Which solvable potential comes closest to the cut-off Coulomb potential?

In the continuum in three dimensions, H = −½∇² + V(r) in atomic units, with V(r) = −1/(r + 2). With n radial nodes, bound the levels (n = 0, ℓ = 0), (n = 0, ℓ = 2), (n = 1, ℓ = 1) and (n = 2, ℓ = 0) by pointwise comparison with solvable potentials. Errors, in brackets, are relative to the binding energy.

Bounds are rounded outwards (lower ones down, upper ones up). Errors and the gap come from the printed numbers.

Let U be V plus the centrifugal term. If U − W ≥ c everywhere, min–max puts each level above c plus W's level, and U − W ≤ c puts it below. Each c is proved in interval arithmetic, for rounded parameters. Only some of the forms tried are listed. On each side the last is the best, leaving aside any that barely improves on a simpler one. Errors are measured from the middle of the node count's interval.

For n = 0, ℓ = 0, U = −1/(r + 2), and a validated node count gives −0.12501 < E < −0.12499.
- The Coulomb form, W = ½[s(s − 1)/r² − b/r], has the level ½[−b²/(2n + 2s)²]. With s = 1 and b = 0.697: W = −0.3485/r and U − W ≥ −0.084, tightest at r ≈ 2.9. Adding ½[−(0.697/2)²] ≈ −0.0607 gives E ≥ −0.145 (16%).
- The Pöschl–Teller form, W = ½[α²s(s − 1)/sinh²(αr) − α²b(b + 1) sech²(αr)], has the level ½[−α²(b − s − 2n)²] if b > s + 2n. With α = 0.29, s = 0.87 and b = 1.7: W = −0.004755855/sinh²(0.29r) − 0.1930095 sech²(0.29r) and U − W ≥ −0.10353, tightest at r ≈ 1.2 and 5.0. Adding ½[−(0.29·0.83)²] ≈ −0.02897 gives E ≥ −0.1325 (6.0%).
- From below, the search found no gain from moving s away from 1 in the Coulomb form.
- Pöschl–Teller, with α = 0.16, s = 1 and b = 3.9: W = −0.244608 sech²(0.16r) and U − W ≤ 0.0002, tightest at r ≈ 3.8 and ∞. Adding ½[−(0.16·2.9)²] ≈ −0.1076 gives E ≤ −0.107 (14%).
- Kratzer, with s = 1.74 and b = 1.63: W = 0.6438/r² − 0.815/r and U − W ≤ 0.0009, tightest at r ≈ 2.6 and ∞. Adding ½[−(1.63/3.48)²] ≈ −0.1097 gives E ≤ −0.108 (14%).
- The trigonometric Rosen–Morse form, W = ½[s(s − 1)α²/sin²(αr) − bα cot(αr)], has the level ½[−b²/(2n + 2s)² + α²(n + s)²] inside a wall at π/α. With α = 0.18, s = 1.29 and b = 0.859: W = 0.00606042/sin²(0.18r) − 0.07731 cot(0.18r) and U − W ≤ −0.09126, tightest at r ≈ 1.4 and 5.4. Adding ½[0.2322² − (0.859/2.58)²] ≈ −0.02847 gives E ≤ −0.1197 (4.2%).
The gap is 10%. This is how far the two best curves lie from U:
r | 0.98 | 2.1 | 3.9 | 6.5 | 9.8
probability inside r | 2% | 15% | 49% | 85% | 98%
Pöschl–Teller, below | 0.0035 | 0.0070 | 0.0025 | 0.0033 | 0.0215
trigonometric Rosen–Morse, above | 0.0074 | 0.0024 | 0.0014 | 0.0008 | 0.0149

For n = 0, ℓ = 2, U = −1/(r + 2) + 3/r², and a validated node count gives −0.0387872 < E < −0.0387871.
- Coulomb, with s = 3 and b = 1.48: W = 3/r² − 0.74/r and U − W ≥ −0.00977, tightest at r ≈ 12. Adding ½[−(1.48/6)²] ≈ −0.03042 gives E ≥ −0.0402 (3.6%).
- Pöschl–Teller, with α = 0.079, s = 2.28 and b = 4.01: W = 0.0091068672/sinh²(0.079r) − 0.06269115705 sech²(0.079r) and U − W ≥ −0.030132, tightest at r ≈ 7.6 and 17. Adding ½[−(0.079·1.73)²] ≈ −0.009339 gives E ≥ −0.03948 (1.8%).
- Pöschl–Teller, with α = 0.053, s = 3 and b = 7.94: W = 0.008427/sinh²(0.053r) − 0.0996964662 sech²(0.053r) and U − W ≤ 0.00014, tightest at r ≈ 14 and ∞. Adding ½[−(0.053·4.94)²] ≈ −0.03427 gives E ≤ −0.0341 (12%).
- Kratzer, with s = 3.51 and b = 1.95: W = 4.40505/r² − 0.975/r and U − W ≤ 0.000117, tightest at r ≈ 10. Adding ½[−(1.95/7.02)²] ≈ −0.038580 gives E ≤ −0.03846 (0.84%).
- Trigonometric Rosen–Morse, with α = 0.018, s = 3.38 and b = 1.78: W = 0.0013031928/sin²(0.018r) − 0.01602 cot(0.018r) and U − W ≤ −0.0058938, tightest at r ≈ 19. Adding ½[0.06084² − (1.78/6.76)²] ≈ −0.0328163 gives E ≤ −0.038710 (0.20%).

For n = 1, ℓ = 1, U = −1/(r + 2) + 1/r², and a validated node count gives −0.035264 < E < −0.035263.
- Coulomb, with s = 2 and b = 1.48: W = 1/r² − 0.74/r and U − W ≥ −0.00977, tightest at r ≈ 12. Adding ½[−(1.48/6)²] ≈ −0.03042 gives E ≥ −0.0402 (14%).
- Pöschl–Teller, with α = 0.091, s = 1.46 and b = 4.54: W = 0.0027807598/sinh²(0.091r) − 0.1041401998 sech²(0.091r) and U − W ≥ −0.03291, tightest at r ≈ 3.8 and 19. Adding ½[−(0.091·1.08)²] ≈ −0.00483 gives E ≥ −0.0378 (7.2%).
- Pöschl–Teller, with α = 0.04, s = 2 and b = 9.51: W = 0.0016/sinh²(0.04r) − 0.07996008 sech²(0.04r) and U − W ≤ 0.00002, tightest at r ≈ 18 and ∞. Adding ½[−(0.04·5.51)²] ≈ −0.02429 gives E ≤ −0.0242 (31%).
- Kratzer, with s = 2.71 and b = 1.93: W = 2.31705/r² − 0.965/r and U − W ≤ 0.00007, tightest at r ≈ 8.5 and ∞. Adding ½[−(1.93/7.42)²] ≈ −0.03383 gives E ≤ −0.0337 (4.4%).
- Trigonometric Rosen–Morse, with α = 0.025, s = 2.46 and b = 1.66: W = 0.001122375/sin²(0.025r) − 0.02075 cot(0.025r) and U − W ≤ −0.009853, tightest at r ≈ 4.5 and 21. Adding ½[0.0865² − (1.66/6.92)²] ≈ −0.025031 gives E ≤ −0.03488 (1.1%).

For n = 2, ℓ = 0, U = −1/(r + 2), and a validated node count gives −0.03065 < E < −0.03064.
- Coulomb, with s = 1 and b = 1.48: W = −0.74/r and U − W ≥ −0.00977, tightest at r ≈ 12. Adding ½[−(1.48/6)²] ≈ −0.03042 gives E ≥ −0.0402 (31%).
- Pöschl–Teller, with α = 0.11, s = 0.69 and b = 5.41: W = −0.001294095/sinh²(0.11r) − 0.209802505 sech²(0.11r) and U − W ≥ −0.03536, tightest at r ≈ 1.4 and 20. Adding ½[−(0.11·0.72)²] ≈ −0.00314 gives E ≥ −0.0385 (26%).
- Pöschl–Teller, with α = 0.029, s = 1 and b = 11.5: W = −0.060446875 sech²(0.029r) and U − W ≤ 0.00019, tightest at r ≈ 25 and ∞. Adding ½[−(0.029·6.5)²] ≈ −0.01777 gives E ≤ −0.0175 (43%).
- Kratzer, with s = 2.13 and b = 1.9: W = 1.20345/r² − 0.95/r and U − W ≤ 0.00005, tightest at r ≈ 6.9 and ∞. Adding ½[−(1.9/8.26)²] ≈ −0.02646 gives E ≤ −0.0264 (14%).
- Trigonometric Rosen–Morse, with α = 0.031, s = 1.64 and b = 1.46: W = 0.0005043328/sin²(0.031r) − 0.02263 cot(0.031r) and U − W ≤ −0.01493, tightest at r ≈ 2.5 and 25. Adding ½[0.11284² − (1.46/7.28)²] ≈ −0.01374 gives E ≤ −0.0286 (6.7%).

By these comparisons, the step from (n = 0, ℓ = 2) up to (n = 1, ℓ = 1) is between 0.0009 and 0.0046, which proves their order.